Ising model on the kagome bilayer, with J₁, J₁′, J₂ and Y

The infinite kagome bilayer consists of the integer points (x, y, z) with z = 0 or 1, and x and y not both even, with metric R² = x² + xy + y² + z². Each site has a spin σ = ±1, and H = Σ J σᵢσⱼ + Σ Y σᵢσⱼσₖσₗ, counting each pair once, with couplings labelled by symmetry class. Y acts on every image of the square (1,0,0), (0,1,0), (1,0,1), (0,1,1) (1 per site).

class | R² | example | pairs per site
1 | 1 | (1,0,0) to (0,1,0), Δz = 0 | 2
1′ | 1 | (1,0,0) to (1,0,1), Δz = ±1 | 1/2
2 | 2 | (0,1,0) to (1,0,1) | 2

Bound the ground-state energy per site, E₀, for (J₁, J₁′, J₂, Y) = (5, 1, 2, 1), (3, 3, 1, −1) and (5, 1, 1, −1).

With spatial averages C = ⟨σᵢσⱼ⟩ and U = ⟨σᵢσⱼσₖσₗ⟩, the energy per site is E = 2J₁C₁ + (1/2)J₁′C₁′ + 2J₂C₂ + YU. An inequality that holds in every state of a small cluster can be averaged over all the cluster's symmetry images. That makes it a linear constraint on these moments in any configuration, periodic or not. Below, a, b, c, … are the values on a cluster's sites, in order, and brackets give the classes of their pairs. Each step adds a constraint that the last optimum violates, and minimizes E again. The steps were picked from a wider search, with the final certificate known.

For (5, 1, 2, 1), E = 10C₁ + (1/2)C₁′ + 4C₂ + U. Term by term, E ≥ −31/2 at the moments (C₁, C₁′, C₂, U) = (−1, −1, −1, −1).
On the equilateral triangle a (1,0,0), b (0,1,0), c (1,1,0) [all pairs in class 1], ⟨(a+b+c)²⟩ = 3 + 6C₁ ≥ 1, as the sum is odd, so L₁ = 1 + 3C₁ ≥ 0. It was −2 at the last optimum; now linear programming gives E ≥ −53/6 at (−1/3, −1, −1, −1).
On the triangle a (1,0,0), b (0,1,0), c (1,1,1) [ab in class 1; ac, bc in 2], (a+b+c)² ≥ 1 gives L₂ = 1 + C₁ + 2C₂ ≥ 0. It was −4/3; now E ≥ −37/6 at (−1/3, −1, −1/3, −1).
On (1,0,0), (0,1,0), (1,0,1) [ab in 1; ac in 1′; bc in 2], (a+b+c)² ≥ 1 gives L₃ = 1 + C₁ + C₁′ + C₂ ≥ 0. It was −2/3; now E ≥ −35/6 at (−1/3, −1/3, −1/3, −1).
On the square a (1,0,0), b (0,1,0), c (1,0,1), d (0,1,1) [ab, cd in 1; ac, bd in 1′; ad, bc in 2; abcd in U], ⟨(1−a)(1−b)(1−c)(1−d) + (1+a)(1+b)(1+c)(1+d)⟩ = 2 + 4C₁ + 4C₁′ + 4C₂ + 2U, so L₄ = 1 + 2C₁ + 2C₁′ + 2C₂ + U ≥ 0. It was −2; now E ≥ −16/3 at (−1/3, 2/3, −1/3, −1).
On the sites of L₄, ⟨(1−a)(1−b)(1+c)(1+d) + (1+a)(1+b)(1−c)(1−d)⟩ = 2 + 4C₁ − 4C₁′ − 4C₂ + 2U, so L₅ = 1 + 2C₁ − 2C₁′ − 2C₂ + U ≥ 0. It was −4/3; now E ≥ −29/6 at (−1/3, 1/3, −1/3, −1/3).
The certificate is E + 29/6 = (25/12)L₁ + (7/4)L₂ + (5/8)L₄ + (3/8)L₅, in which no term is negative. From above, a search of periodic cells suggests σ = −1 only at (0,1,0), (1,0,1), (0,1,1), with periods (2,0,0), (0,2,0) (6-site cell). Per cell 8 of 12, 1 of 3 and 8 of 12 pairs are antiparallel, which matches the optimum, so E₀ = −29/6.
Relative to the ordering energy (a uniformly random configuration’s energy minus this one’s), 29/6, the gap went 221%, 83%, 28%, 21%, 10%, 0, and dropping one constraint reopens it to 86% (L₁), 48% (L₂), 21% (L₄) or 10% (L₅). For general couplings the multipliers are (8J₁ + J₁′ − 4J₂ − 8Y)/12 on L₁, (4J₂ − J₁′)/4 on L₂, (J₁′ + 4Y)/8 on L₄ and (4Y − J₁′)/8 on L₅. Varying Y alone, the proof holds for 1/4 ≤ Y ≤ 33/8.

For (3, 3, 1, −1), E = 6C₁ + (3/2)C₁′ + 2C₂ − U. With L₁ to L₅, E ≥ −25/6 at (−1/3, −1/3, −1/3, 1).
On a (1,0,0), b (0,1,0), c (1,1,0), d (1,0,1), e (0,1,1) [ab, ac, bc, de in 1; ad, be in 1′; ae, bd, cd, ce in 2], ⟨(a+b+c+d+e)²⟩ = 5 + 8C₁ + 4C₁′ + 8C₂ ≥ 1, so L₆ = 1 + 2C₁ + C₁′ + 2C₂ ≥ 0. It was −2/3; now E ≥ −23/6 at (−1/3, −1, 1/3, 1).
The certificate is E + 23/6 = (4/3)L₁ + L₆ + (1/2)(1 + C₁′) + (1 − U). Take σ = −1 only where x + y + z ≡ 0 mod 2 (6-site cell). Per cell 8 of 12, 3 of 3 and 4 of 12 pairs are antiparallel, which matches the optimum, so E₀ = −23/6.
Relative to the ordering energy, 23/6, the gap went 8.7%, 0, and dropping one constraint reopens it to 70% (L₁) or 8.7% (L₆). As C₂ = 1/3 − (1/3)L₁ + (1/2)L₆ − (1/2)(1 + C₁′), any configuration within ε of E₀ has 1/3 − ε ≤ C₂ ≤ 1/3 + (1/2)ε.

For (5, 1, 1, −1), E = 10C₁ + (1/2)C₁′ + 2C₂ − U. With L₁ to L₆, E ≥ −29/6 at (−1/3, 1/3, −1/3, 1).
On a (1,0,0), b (0,1,0), c (1,1,0), d (1,0,1), e (0,1,1), add these lines, whose means follow the arrows:
  2(ac + bc) + ab + de → 6C₁
  ad + be → 2C₁′
  2(cd + ce) + ae + bd → 6C₂
  −abde → −U
Over 2⁵ states the least sum is −3, so L₇ = 3 + 6C₁ + 2C₁′ + 6C₂ − U ≥ 0. It was −4/3; now E ≥ −9/2 at (−1/3, 1, −1/3, 1).
The certificate is E + 9/2 = (11/4)L₁ + (1/4)L₂ + (1/4)L₇ + (3/4)(1 − U). Take σ = −1 only where x ≡ 0 mod 2 (6-site cell). Per cell 8 of 12, 0 of 3 and 8 of 12 pairs are antiparallel, which matches the optimum, so E₀ = −9/2.
Relative to the ordering energy, 9/2, the gap went 7.4%, 0, and dropping one constraint reopens it to 111% (L₁) or 7.4% (L₇). Dropping just L₂ costs nothing. For general couplings the multipliers are (8J₁ − 3J₁′ − 4J₂)/12 on L₁, (4J₂ − 3J₁′)/4 on L₂, J₁′/4 on L₇ and (−J₁′ − 4Y)/4 on (1 − U). Varying J₁′ alone, the proof holds for 0 ≤ J₁′ ≤ 4/3. Above 4/3 the structure is beaten by σ = −1 only where x + y + z ≡ 0 mod 2 (6-site cell), with moments (−1/3, −1, 1/3, 1).

The searches whose results were kept took 0.04 s, with candidate clusters and inequalities already listed.